Relaxation rate of a birth–death process with saturable gain

A count n = 0, 1, 2, … rises by one at rate b(n) = 2n + 12(n + 1)/(n + 2) (division + saturable gain) and falls by one at rate d(n) = 0.2n(n − 1) + 6 min(n, 2) (pairwise competition + service). Bound the generator's gap Δ, with no cut-off on n.

Bounds are rounded outwards (lower ones down, upper ones up), and the constant B in Hardy's inequality is rounded up. Percentages come from the printed bounds.

For any observable f, the differences f(n+1) − f(n) decay under a tridiagonal matrix whose row n is −d(n), a(n) = b(n) + d(n+1), −b(n+1). Constants drop out, so its lowest level is Δ. A positive trial vector with successive ratios v(n) gives Chen's Barta-type bound Δ ≥ inf κ(n), κ = a(n) − d(n)/v(n−1) − b(n+1)v(n).
With v = 1, κ = (2n³ − 38n − 120)/[5(n + 2)(n + 3)] for n ≥ 2, and runs 2, 3.4, −1.8, −1.2, −24/35, −3/14, …. Its least value is at n = 2, and gives no bound.

From π(n+1)/π(n) = b(n)/d(n+1), the equilibrium π runs 0.061, 0.061, 0.049, 0.049, 0.053, 0.059, 0.067, 0.074, 0.078, 0.080, 0.077, 0.070, 0.060, 0.049, 0.038, 0.027, 0.019, 0.012, 0.0076, 0.0045, 0.0025, …, with median 8 and peaks at 1 and 9. Hardy's inequality gives Δ ≥ 1/(4B), where B is the largest product of a tail's probability and the resistance Σ1/(πb) between it and the median. From the unrounded π, the largest on each side are 0.172 × 5.98 for n ≤ 2 and 0.223 × 1.76 for n ≥ 12. So Δ ≥ 1/(4 × 1.03) ≥ 0.242.

To force κ ≥ x, take p(n) = b(n+1)v(n) from the pivots p(n) = a(n) − x − b(n)d(n)/p(n−1). Long values of b, d and a are shown to five digits, but used unrounded:
n | b | d | a | p at x = 0.84, rounded down | at 0.85, up
0 | 6 | 0 | 12 | 11.16 | 11.15
1 | 10 | 6 | 22.4 | 16.183 | 16.169
2 | 13 | 12.4 | 26.2 | 15.398 | 15.381
3 | 15.6 | 13.2 | 30 | 15.786 | 15.763
4 | 18 | 14.4 | 34 | 16.74 | 16.707
5 | 142/7 | 16 | 268/7 | 18.056 | 18.009
6 | 22.5 | 18 | 42.9 | 19.629 | 19.562
7 | 74/3 | 20.4 | 718/15 | 21.391 | 21.294
8 | 26.8 | 23.2 | 53.2 | 23.293 | 23.152
9 | 318/11 | 26.4 | 648/11 | 25.303 | 25.095
10 | 31 | 30 | 65 | 27.405 | 27.091
11 | 430/13 | 34 | 4646/65 | 29.6 | 29.115
12 | 246/7 | 38.4 | 2742/35 | 31.912 | 31.143
13 | 37.2 | 43.2 | 85.6 | 34.401 | 33.149
14 | 39.25 | 48.4 | 93.25 | 37.187 | 35.093
15 | 702/17 | 54 | 1722/17 | 40.49 | 36.903
16 | 130/3 | 60 | 1646/15 | 44.679 | 38.429
17 | 862/19 | 66.4 | 11264/95 | 50.303 | 39.329
18 | 47.4 | 73.2 | 127.8 | – | 38.729
19 | 346/7 | 80.4 | 962/7 | – | 33.967
20 | 566/11 | 88 | 1622/11 | – | 13.299
21 | 1230/23 | 96 | 157.88 | – | −229
As p(17) ≥ b(18), continue with v = 1. Then κ(18 + j) − 0.84 ≥ (10j³ + 519j² + 8669j + 45480)/[25(j + 20)(j + 21)] ≥ 0, so Δ ≥ 0.84. The pivot −229 shows that a finite block has a level at or below 0.85, so Δ ≤ 0.85.

The same two tests, with x optimized:
pivots kept | tail v | Δ ≥ | Δ ≤ | width over the best upper bound | seconds
4 | 1 | none | 3.87 | – | 0.1
8 | 1 | 0.0538 | 1.51 | 172% | 0.09
12 | 1 | 0.669 | 1.01 | 40% | 0.1
16 | 1 | 0.830 | 0.879 | 5.8% | 0.1
20 | 1 | 0.84703 | 0.8513 | 0.50% | 0.1
24 | 1 | 0.847964 | 0.84817 | 0.024% | 0.1
28 | 1 | 0.847996 | 0.848003 | <0.001% | 0.1

So 0.847996 ≤ Δ ≤ 0.848003, a width of under 0.001% of the upper bound. Hardy reaches 29% of that bound. The test function n has ⟨b⟩/Var n ≈ 25.72/21.85, about 1.39 times that bound (uncertified).